Weighted clusters for the spin-1/2 XXZ model on the pendant-spin square lattice, J = (1, 1), Δ = 0.5

Spins 1/2 sit on the infinite square lattice with one extra site hanging from every site. Its 2D cell has two sites (A, B), and A(1,0) is A shifted by (1,0) cells. Each cell's three bonds form two symmetry classes:
class 1, J₁ = 1: A–A(1,0), A–A(0,1) (making a connected net)
class 2, J₂ = 1: A–B (to the pendant sites, making dimers)
H = Σ J (SˣᵢSˣⱼ + SʸᵢSʸⱼ + Δ SᶻᵢSᶻⱼ) counts each bond once, with Δ = 0.5 and ħ = 1. Bound the ground-state energy per site, e.

Bounds are rounded outwards (lower ones down, upper ones up). Unless stated otherwise, gaps and percentages come from the printed numbers.

Let t₁, t₂ be the means of ⟨SˣSˣ + SʸSʸ⟩ over each class and z₁, z₂ those of ⟨SᶻSᶻ⟩ over each class. Then e = t₁ + 0.5 t₂ + 0.5 z₁ + 0.25 z₂. One bond splits by its total Sᶻ, with levels −0.625, 0.375, 0.125. Term by term, e ≥ −(3/2) × 0.625 = −0.9375.

Any state bounds e from above. These repeat a unit along the given cell vectors, perhaps with commuting or disjoint gates on top, so that interval arithmetic can evaluate them on the infinite lattice.
optimized unit | repeated by | e ≤
four unentangled spins | (1,1) (1,−1) | −0.375 + 10⁻⁶
four spins with 6 commuting gates exp(−iθSᶻSᶻ), one a bond, in local axes | (1,1) (1,−1) | −0.4397
one 16-site cluster | (2,2) (2,−2) | −0.4322
one 16-site cluster joined by two 4-site gates | (2,2) (2,−2) | −0.4441

For Anderson's cluster bound, spread one cell's total couplings, 2 for t₁, 1 for t₂, 1 for z₁ and 0.5 for z₂, over the matching terms in a cluster, to make an operator W. Averaged over its symmetry copies, ⟨W⟩ = 2e in the ground state, so e ≥ λ/2 for its lowest eigenvalue λ. The weights can be tuned, and other terms added with weights that cancel over equivalent places, since neither changes that average. These are six of 41 clusters tried with tuned weights, each the best trade-off of bound and simplicity in its size range, except III, picked as a weaker contrast:
I, A with four of its five neighbours: A, A(−1,0), A(0,1), A(0,−1), B
II, A with its five neighbours and one further site: A, A(−1,0), A(1,0), A(0,1), A(0,−1), B, B(−1,0)
III, a class-1 square with four of its twelve neighbours: A, A(1,0), A(1,1), A(0,1), B, B(1,0), B(0,1), B(1,1)
IV, A with its five neighbours and three further sites: A, A(−1,0), A(1,0), A(0,1), A(0,−1), B, B(−1,0), A(−1,1), A(−1,−1)
V, a class-1 bond with its eight neighbours and two further sites: A, A(1,0), B, B(1,0), A(−1,0), A(2,0), B(−1,0), B(2,0), A(0,1), A(0,−1), A(1,1), A(1,−1)
VI, A with its five neighbours and eight further sites: A, B, A(1,0), A(−1,0), A(0,1), A(0,−1), A(1,1), A(1,−1), A(−1,1), A(−1,−1), B(1,0), B(−1,0), B(0,1), B(0,−1)

The table has certified lower bounds on e, with the number of free weights in brackets. The gap is from a row's best bound to the best trial state's energy, relative to that energy's magnitude, 0.4441.
cluster | sites | bonds by class | equal weights | tuned weights | added pair terms | added four-site terms | gap | seconds
I | 5 | 3+1 | −0.5142 | −0.5142 (2) | −0.5142 (4) | −0.5142 (7) | 16% | 0.1
II | 7 | 4+2 | −0.5185 | −0.4887 (6) | −0.4762 (16) | −0.4747 (77) | 6.9% | 0.7
III | 8 | 4+4 | −0.5173 | none free | none free | none free | 16% | 0.3
IV | 9 | 8+2 | −0.5348 | −0.4794 (10) | −0.4726 (30) | not run | 6.4% | 0.9
V | 12 | 9+4 | −0.5388 | −0.4716 (8) | −0.4652 (26) | not run | 4.8% | 3
VI | 14 | 12+5 | −0.4890 | −0.4673 (4) | −0.4615 (14) | not run | 3.9% | 6
On VI, tuned weights close 48% of the gap from −0.4890 and added pair terms 13%. The 7 sites of II beat the 8 of III by 0.0426.

Number the sites of VI from 1 to 14. Each row's terms share its weight evenly.
for | terms | equal weight | mean in a ground state of that W | tuned weight
t₁ | 1–3, 1–4, 1–5, 1–6 | 2/3 | −0.215 | 1.8
t₁ | 3–7, 3–8, 4–9, 4–10, 5–7, 5–9, 6–8, 6–10 | 4/3 | −0.277 | 0.2
t₂ | 1–2 | 0.2 | −0.360 | 0.4
t₂ | 3–11, 4–12, 5–13, 6–14 | 0.8 | −0.349 | 0.6
z₁ | 1–3, 1–4, 1–5, 1–6 | 1/3 | −0.038 | 0.3
z₁ | 3–7, 3–8, 4–9, 4–10, 5–7, 5–9, 6–8, 6–10 | 2/3 | −0.066 | 0.7
z₂ | 1–2 | 0.1 | −0.122 | 0.4
z₂ | 3–11, 4–12, 5–13, 6–14 | 0.4 | −0.113 | 0.1
Equal weights let t₁ be −0.277 on 3–7 but −0.215 on the equivalent 1–3. Tuning gives these two terms the weights 0.025 and 0.45, and both means become −0.253 in a mixture of the tuned W's lowest states. For total Sᶻ = 0, 1, 2, 3, 4, W's lowest levels are −0.9348, −0.9338, −0.9262, −0.8823, −0.7813, and no other sector goes below the least of them. With these rounded weights, interval Cholesky factorization proves W ≥ −0.9349, so e ≥ −0.4675. The table's −0.4673 comes from a separate certificate, with the weights tuned to seven decimals.

That optimum still tells apart operators that the lattice makes equivalent. Added terms equalize the sets (a), (b) and (c) in turn, each the best of up to four tried, using four of the ten further free weights.
set | added terms | mean just before its turn | weight
(a) | SˣSˣ + SʸSʸ on 1–11, 1–12, 1–13, 1–14 | 0.211 | −0.53
(a) | SˣSˣ + SʸSʸ on 2–3, 2–4, 2–5, 2–6 | 0.234 | 0.53
(a) | SˣSˣ + SʸSʸ on 7–11, 7–13, 8–11, 8–14, 9–12, 9–13, 10–12, 10–14 | 0.235 | 0
(b) | SˣSˣ + SʸSʸ on 1–7, 1–8, 1–9, 1–10 | 0.200 | −0.28
(b) | SˣSˣ + SʸSʸ on 3–5, 3–6, 4–5, 4–6 | 0.220 | 0.28
(c) | Sᶻ₁Sᶻ₇, Sᶻ₁Sᶻ₈, Sᶻ₁Sᶻ₉, Sᶻ₁Sᶻ₁₀ | 0.005 | −0.15
(c) | Sᶻ₄Sᶻ₅, Sᶻ₄Sᶻ₆, Sᶻ₃Sᶻ₅, Sᶻ₃Sᶻ₆ | 0.014 | 0.15
The eight earlier weights are now 2.07, −0.07, 1.09, −0.09, 0.76, 0.24, 0.05, 0.45. With this rounding, W ≥ −0.9256, so e ≥ −0.4628, a gain of 0.0047. With unrounded weights, the three steps bring 69%, 21% and 9% of the gain (99% in all, owing to rounding). The table's −0.4615 comes from a separate certificate, with all 14 free weights tuned to seven decimals.

The best lower bound is the table's entry for VI with added pair terms, whose certificate isn't printed. So −0.4615 ≤ e ≤ −0.4441, which is 0.0691 to 0.0865 below the unentangled state's −0.375. Quantum Monte Carlo on 968 sites at temperature 1/40 gives an uncertified −0.4464 ± 0.0001, 87% of the way from the lower bound to the upper.
uncertified mean | optimum of cluster VI | best trial state | difference × coefficient in e
t₁ | −0.2485 | −0.2384 | 0.0101
t₂ | −0.3353 | −0.3258 | 0.0048
z₁ | −0.0414 | −0.0407 | 0.0004
z₂ | −0.0986 | −0.0899 | 0.0022
The last column adds up to 0.0175, which differs from cluster VI's gap of 0.0174 owing to rounding.

Retuning cluster V, without added terms, at other values of Δ gives these bounds, beside its uncertified means:
Δ | e ≥ | t₁ | t₂ | z₁ | z₂
−0.1 | −0.4217 | −0.27 | −0.32 | −0.03 | −0.07
0.1 | −0.4365 | −0.27 | −0.33 | −0.04 | −0.08
0.3 | −0.4529 | −0.26 | −0.33 | −0.04 | −0.09
0.7 | −0.4937 | −0.24 | −0.34 | −0.06 | −0.12
0.9 | −0.5213 | −0.22 | −0.33 | −0.08 | −0.14
1.3 | −0.6036 | −0.14 | −0.25 | −0.16 | −0.20
Used as a trial state at another Δ, the original ground state has energy e + (z₁ + 0.5 z₂)(Δ − 0.5), which can't be below that row's bound. Since e ≤ −0.4441, Δ = 0.9 gives z₁ + 0.5 z₂ ≥ (−0.5213 + 0.4441)/0.4 ≥ −0.193 and Δ = −0.1 gives z₁ + 0.5 z₂ ≤ (−0.4217 + 0.4441)/(−0.6) ≤ −0.037.